N-representability conditions beyond T1 and T2: 6 electrons in 6 orbitals of CCl⁺ at 2.90 Å

CCl⁺, with its nuclei 2.90 Å apart along z. We keep 6 electrons in 6 localized RHF/cc-pVDZ orbitals, and freeze the other 16. Filled in the mean field: 1 = σ(C–Cl), 2 = px(Cl), 3 = py(Cl). Empty: 4 = px(C), 5 = py(C), 6 = σ*(C–Cl).

H = Σ h_pq E_pq + ½ Σ (pq|rs)(E_pq E_rs − δ_qr E_ps), where E_pq = a_p†a_q + b_p†b_q, and a and b annihilate up and down electrons. Our bounds are for this finite model, defined by these rounded integrals, with h_pq = h_qp, (pq|rs) = (qp|rs) = (rs|pq) and all others zero. All energies are in millihartree.
h11 = −2227, h22 = −2786, h33 = −2786, h44 = −1801, h55 = −1801, h66 = −2476, h16 = 423, h24 = 31, h35 = 31
(11|11) = 424, (11|22) = 282, (11|33) = 282, (11|44) = 422, (11|55) = 422, (11|66) = 369, (22|22) = 546, (22|33) = 485, (22|44) = 176, (22|55) = 175, (22|66) = 390, (33|33) = 546, (33|44) = 175, (33|55) = 176, (33|66) = 390, (44|44) = 610, (44|55) = 547, (44|66) = 311, (55|55) = 610, (55|66) = 311, (66|66) = 409
(12|12) = 9, (13|13) = 9, (14|14) = 21, (15|15) = 21, (16|16) = 155, (23|23) = 30, (24|24) = 1, (26|26) = 21, (35|35) = 1, (36|36) = 21, (45|45) = 31, (46|46) = 12, (56|56) = 12
(11|16) = 75, (11|24) = 4, (11|35) = 4, (22|16) = −131, (22|24) = −15, (22|35) = −12, (33|16) = −131, (33|24) = −12, (33|35) = −15, (44|16) = 166, (44|24) = 13, (44|35) = 11, (55|16) = 166, (55|24) = 11, (55|35) = 13, (66|16) = −37, (66|24) = −4, (66|35) = −4
(12|14) = 2, (12|26) = −14, (12|46) = 1, (13|15) = 2, (13|36) = −14, (13|56) = 1, (14|46) = 15, (15|56) = 15, (16|24) = 10, (16|35) = 10, (23|25) = −1, (23|34) = −1, (24|35) = 1, (25|45) = 1, (26|46) = −1, (34|45) = 1, (36|56) = −1

We want a narrow window on the energy E of the lowest singlet. What should we reach for if even the three-index conditions T1 and T2 aren't enough? The variational 2-RDM (two-electron reduced density matrix) lower bound, or bootstrap, is a semidefinite program. Its unknowns are the one- and two-body moments (expectation values), and it minimizes ⟨H⟩ under conditions that the true state meets. The moments that it finds, the minimizer, need not be those of any state. They can be taken real, and averaged over spin rotations and the changes of orbitals' signs that leave H unchanged. We start with the sum rules ⟨N⟩ = 6, ⟨E_pq N⟩ = 6⟨E_pq⟩ and ⟨S²⟩ = 0, and with ⟨O†O⟩ ≥ 0 for every O that removes two electrons (the P condition), adds two (Q) or moves one (G). Once we have added the three-index conditions, we set a target for the gap. At each step we try several further conditions, and keep the cheapest that meets the target, or else the cheapest that gains at least half as much as the best.

For orbital 1, say, n1 = E11, m1 = 2 − n1, S1 is its spin, and d1 projects on double occupation. A configuration lists the number of electrons in each orbital. The upper bound comes from a trial state, here the lowest singlet eigenvector, at −10095.133. Its main configurations, with their weights rounded down, are 112101 21.9%, 121011 21.9%, 212100 16.8%, 221010 16.8%, 222000 13.3%, 012102 2.4%. Numbers are computed in floating point unless they are called proved. Proved bounds are rounded outwards. Unproved energies and gains can be off by 1 in their last digit, as we round them so that they add up. Working uses the printed numbers, an expectation value given without working uses the unrounded moments, and a 0 may be a small number rounded.

P, Q and G give −10121.042, which leaves a gap of 25.909. We show a few of the moments, rounded, in units of 10⁻³. We mostly pick ones that differ a lot from the trial state's.
moment | meaning | trial state | minimizer
d6 | σ*(C–Cl) doubly occupied | 68 | 113
n6 | electrons in σ*(C–Cl) | 597 | 655
m1n6 | holes in σ(C–Cl) times electrons in σ*(C–Cl) | 732 | 864
S2·S4 | spin correlation of px(Cl) and px(C) | −304 | −267
S3·S5 | spin correlation of py(Cl) and py(C) | −304 | −267
E61² | a pair from σ(C–Cl) to σ*(C–Cl) | 159 | −149
E61E42 | electrons from σ(C–Cl) to σ*(C–Cl) and from px(Cl) to px(C) | −453 | −546
Against the trial state, the minimizer changes the terms of H that move no electrons by −9.87. Among the others, it saves most on moving a pair from σ(C–Cl) to σ*(C–Cl) (−47.69).

Erdahl's T1 condition is ⟨O†O + OO†⟩ ≥ 0 for any sum O of products of three annihilators. The three-body terms cancel. T2 is like T1, but for products of a creator followed by two annihilators. The negative eigenvalues of the whole T1 matrix, over spin orbitals, add up to −139 in those units, with most weight on products of the orbitals 116 (11%), 146 (5%), 156 (5%) and 112 (4%). Those of T2 add up to −764, led by 6†16 (4%), 1†16 (3%), 4†46 (2%) and 5†56 (2%).

T2′ extends T2 by letting each of its two squares add its own single annihilators, on any of the same orbitals, to O.
Adding all of T1, which costs 2695, leaves 25.595. Adding all of T2′ as well, which costs 30201, leaves 20.610.

Step 1. Together they give −10115.743, which leaves a gap of 20.610. We set a target of 2.
moment | meaning | trial state | minimizer
d6 | σ*(C–Cl) doubly occupied | 68 | 171
m1n6 | holes in σ(C–Cl) times electrons in σ*(C–Cl) | 732 | 997
S1·S6 | spin correlation of σ(C–Cl) and σ*(C–Cl) | −330 | −206
E61² | a pair from σ(C–Cl) to σ*(C–Cl) | 159 | −261
E61E42 | electrons from σ(C–Cl) to σ*(C–Cl) and from px(Cl) to px(C) | −453 | −581
Against the trial state, the minimizer changes the terms of H that move no electrons by −57.03. Among the others, it saves most on moving a pair from σ(C–Cl) to σ*(C–Cl) (−65.12).
With K = n4 + n5 + n6 electrons excited, ⟨K(K − 1)⟩/⟨K⟩ would be 1 for double excitations alone. It is 0.87 in the trial state and 1.13 in the minimizer, whose excitations come in larger bunches.

We can ask that a few orbitals have a positive reduced density matrix, with only the electron numbers and spins that the other orbitals can complete. Its higher moments are new unknowns, shared with any other condition on those orbitals. Three-positivity is ⟨O†O⟩ ≥ 0 for every O with terms of degree one and three, with the three-body moments as new unknowns.
A condition's cost is its number of Lagrange multipliers: one for an equation or inequality, and r(r + 1)/2 for each spin block with r rows, which makes 2034 for P, Q and G. Its least eigenvalue is that of its matrix at the current minimizer, in the moments' units, with a row for each distinct product of operators. Its gain is the rise in the bound when we add it and solve again. A density matrix has a row for each allowed state. Higher moments are chosen to make the least eigenvalue as large as possible, even where kept conditions share them.
To search for good orbitals for a type and size of condition, we find its least eigenvalue on up to 20 sets, and try those where it is lowest.
condition | cost | least eigenvalue | gain
density matrix of {1,4,6} | 105 | −0.01 | 0.004
density matrix of {1,2,3,6} | 860 | −0.31 | 16.054
density matrix of {1,2,5,6} | 860 | −0.25 | 1.288
density matrix of {1,4,5,6} | 860 | −0.31 | 16.043
density matrices of all triples | 2100 | −0.01 | 0.036
three-positivity on {1,4,5,6} | 5732 | −3.7 | 7.217
three-positivity on {1,2,4,5,6} | 21330 | −4.8 | 10.537
three-positivity on {1,3,4,5,6} | 21330 | −4.8 | 10.537
We keep the density matrix of {1,2,3,6}, and the gap falls to 4.556.

Step 2. The unit is now 10⁻⁴.
moment | meaning | trial state | minimizer
m1 | holes in σ(C–Cl) | 5965 | 6646
n6 | electrons in σ*(C–Cl) | 5970 | 6650
m1n6 | holes in σ(C–Cl) times electrons in σ*(C–Cl) | 7322 | 8650
E61 | an electron from σ(C–Cl) to σ*(C–Cl) | −7862 | −7976
E61E24 | electrons from σ(C–Cl) to σ*(C–Cl) and from px(C) to px(Cl) | −73 | −1088
⟨K(K − 1)⟩/⟨K⟩ is 1.01, against 0.87 in the trial state.

The Brillouin conditions are ⟨[H, E_pq]⟩ = 0, which holds in any eigenstate.
condition | cost | least eigenvalue | gain
Brillouin conditions | 15 | – | 1.303
density matrix of {3,4,5} | 105 | 0 | 0.000
density matrix of {1,2,4,6} | 860 | −0.15 | 0.121
density matrix of {1,3,4,5} | 860 | −0.03 | 0.005
density matrix of {1,3,5,6} | 860 | −0.15 | 0.121
density matrix of {1,4,5,6} | 860 | 0 | 0.002
three-positivity on {1,3,5,6} | 5732 | −1.8 | 0.088
three-positivity on {1,2,4,5,6} | 21330 | −19 | 1.082
three-positivity on {1,3,4,5,6} | 21330 | −19 | 1.082
The last addition has cut the gain of the density matrix of {1,4,5,6} from 16.043 to 0.002. We keep the Brillouin conditions, and the gap falls to 3.253.

Step 3.
moment | meaning | trial state | minimizer
m1 | holes in σ(C–Cl) | 5965 | 6619
n6 | electrons in σ*(C–Cl) | 5970 | 6625
m1n6 | holes in σ(C–Cl) times electrons in σ*(C–Cl) | 7322 | 8403
E61 | an electron from σ(C–Cl) to σ*(C–Cl) | −7862 | −8153
E61E24 | electrons from σ(C–Cl) to σ*(C–Cl) and from px(C) to px(Cl) | −73 | −1425

condition | cost | least eigenvalue | gain
density matrix of {3,4,5} | 105 | 0.01 | 0.000
density matrix of {1,2,4,6} | 860 | −0.17 | 0.105
density matrix of {1,3,5,6} | 860 | −0.17 | 0.105
density matrix of {2,3,4,5} | 860 | −0.01 | 0.005
three-positivity on {1,3,5,6} | 5732 | −2.1 | 0.075
three-positivity on {1,2,4,5,6} | 21330 | −12 | 0.784
three-positivity on {1,3,4,5,6} | 21330 | −12 | 0.784
We keep three-positivity on {1,2,4,5,6}, and the gap falls to 2.469.

Step 4.
moment | meaning | trial state | minimizer
m1 | holes in σ(C–Cl) | 5965 | 6598
n6 | electrons in σ*(C–Cl) | 5970 | 6605
m1n6 | holes in σ(C–Cl) times electrons in σ*(C–Cl) | 7322 | 8338
E61 | an electron from σ(C–Cl) to σ*(C–Cl) | −7862 | −8237
E61E35 | electrons from σ(C–Cl) to σ*(C–Cl) and from py(C) to py(Cl) | −73 | −1511
Against the trial state, the minimizer changes the terms of H that move no electrons by +26.84. Among the others, it saves most on moving an electron from σ(C–Cl) to σ*(C–Cl) (−34.90).

condition | cost | least eigenvalue | gain
density matrix of {2,3,5} | 105 | 0 | 0.002
density matrix of {1,2,3,5} | 860 | 0 | 0.125
density matrix of {1,3,5,6} | 860 | −0.15 | 0.220
density matrix of {2,3,4,5} | 860 | −0.13 | 0.016
three-positivity on {1,3,5,6} | 5732 | −1.7 | 0.172
three-positivity on {1,2,3,5,6} | 21330 | −7.7 | 1.769
three-positivity on {1,3,4,5,6} | 21330 | −12 | 0.794
The last addition has raised the gain of the density matrix of {1,3,5,6} from 0.105 to 0.220. We keep three-positivity on {1,2,3,5,6}, and the gap falls to 0.700.

These four additions cost 43535, and meet the target. Leaving out each addition in turn would lose 5.743, 0.367, 0.691 and 1.769. So three-positivity on {1,2,4,5,6}, the costliest that the target can spare, could now be dropped, which would save 21330 and leave a gap of 1.391. With our additions but without T2′, the gap would be 0.854.

For the conditions that we kept, the Lagrange multipliers write H as a constant plus terms with nonnegative expectation values (a sum-of-squares certificate, too long to print). Rounding them and the trial state, checking in exact arithmetic and rounding the result outwards proves −10095.834 ≤ E ≤ −10095.133.
Evaluating the certificate in the trial state shows where the remaining gap is, rounded so as to add up: 0.006 in P, 0.051 in Q, 0.030 in G, 0.140 in all of T2′, 0.065 in the density matrix of {1,2,3,6}, 0.259 in three-positivity on {1,2,4,5,6} and 0.149 in three-positivity on {1,2,3,5,6}. The other conditions have under 0.001 each.